Bazley's bounds for two electrons on a sphere, with screened Coulomb repulsion

Two electrons on the surface of a sphere in ℝ³ have H = −½(∇₁² + ∇₂²) + V, with V = 10/(0.25r + r³) along the chord r, for unit radius. E is the lowest level of symmetry ¹P°, whose states are functions of r times z₁ + z₂.

Bounds are rounded outwards (lower ones down, upper ones up). Gaps come from the printed numbers.

Write the state as f(r) times the free state with orbital momenta 0 and 1. On f, H = 1 + K + V, and means ⟨…⟩ have the weight r(4 − r²) on [0, 2]. Here Krᵏ = ¼k(k + 4) rᵏ − k² rᵏ⁻², so Kr² = −4 + 3r² and Kr⁴ = −16r² + 8r⁴. ⟨Krᵏ⟩ = 0 and ⟨r⟩ = 16/15 give ⟨r²⟩ = 4/3, ⟨r³⟩ = 64/35, ⟨r⁴⟩ = 8/3, ⟨r⁵⟩ = 256/63, ⟨r⁶⟩ = 32/5, ⟨r⁷⟩ = 1024/99, ⟨r⁸⟩ = 256/15, ⟨r⁹⟩ = 4096/143 and ⟨r¹¹⟩ = 16384/195.

K has eigenfunctions f₀ = 1, f₁ = 1 − (3/4)r² and f₂ = 1 − 2r² + (5/8)r⁴, at 0, 3 and 8, and ⟨f₁²⟩ = ⟨1 − (3/2)r² + (9/16)r⁴⟩ = 1 − 2 + 3/2 = 1/2 and ⟨f₂²⟩ = ⟨1 − 4r² + (21/4)r⁴ − (5/2)r⁶ + (25/64)r⁸⟩ = 1 − 16/3 + 14 − 16 + 20/3 = 1/3. If P projects on the first n, Schwarz's inequality gives Bazley's V ≥ P(PV⁻¹P)⁻¹P. K plus this smaller operator is an n × n matrix with all other levels untouched, so its levels are lower bounds. V⁻¹ = (0.25r + r³)/10 needs
⟨f₀|0.25r + r³|f₀⟩ = ⟨(1/4)r + r³⟩ = 4/15 + 64/35 = 44/21
⟨f₀|0.25r + r³|f₁⟩ = ⟨(1/4)r + (13/16)r³ − (3/4)r⁵⟩ = 4/15 + 52/35 − 64/21 = −136/105
⟨f₁|0.25r + r³|f₁⟩ = ⟨(1/4)r + (5/8)r³ − (87/64)r⁵ + (9/16)r⁷⟩ = 4/15 + 8/7 − 116/21 + 64/11 = 656/385
⟨f₀|0.25r + r³|f₂⟩ = ⟨(1/4)r + (1/2)r³ − (59/32)r⁵ + (5/8)r⁷⟩ = 4/15 + 32/35 − 472/63 + 640/99 = 76/495
⟨f₁|0.25r + r³|f₂⟩ = ⟨(1/4)r + (5/16)r³ − (71/32)r⁵ + (257/128)r⁷ − (15/32)r⁹⟩ = 4/15 + 4/7 − 568/63 + 2056/99 − 1920/143 = −5384/6435
⟨f₂|0.25r + r³|f₂⟩ = ⟨(1/4)r − (43/16)r⁵ + (37/8)r⁷ − (615/256)r⁹ + (25/64)r¹¹⟩ = 4/15 − 688/63 + 4736/99 − 9840/143 + 1280/39 = 17924/15015.
Normalized, V⁻¹ ≈ [[0.2095, −0.1832, 0.02659], [−0.1832, 0.3408, −0.2049], [0.02659, −0.2049, 0.3581]], which is inverted before rounding.
n = 1 gives the level 10/(44/21) ≈ 4.773, but f₁ stays at 3, so only E − 1 ≥ 3.
For n = 2, inverting and adding K gives [[9.004, 4.840], [4.840, 8.536]], with lowest eigenvalue 8.77 − √(0.234² + 4.840²) ≈ 3.924 < 8, so E − 1 ≥ 3.924.
For n = 3, inverting and adding K gives [[12.2953, 9.2398, 4.3747], [9.2398, 14.4180, 5.8481], [4.3747, 5.8481, 13.8142]], with lowest eigenvalue 4.000 < 15, so E − 1 ≥ 3.999.

Rayleigh–Ritz in the same functions gives upper bounds. Here are the bounds on E − 1, with gaps relative to V's shift of this level, about 4.01.
n | lower | upper | gap
1 | 3.000 | 23.174 | 503%
2 | 3.924 | 4.221 | 7.4%
4 | 4.0104 | 4.0143 | 0.097%
8 | 4.0127064 | 4.0127113 | 0.00012%
16 | 4.012710380 | 4.012710396 | 4.0×10⁻⁷%
32 | 4.0127103816 | 4.0127103916 | 2.5×10⁻⁷%
Even functions miss the cusp f′(0)/f(0) = 40. Inner projections and Rayleigh–Ritz on 12 powers of r, odd ones included (70 ms), give 4.0127103863 ≤ E − 1 ≤ 4.0127103875. Altogether 5.0127103863 ≤ E ≤ 5.0127103875.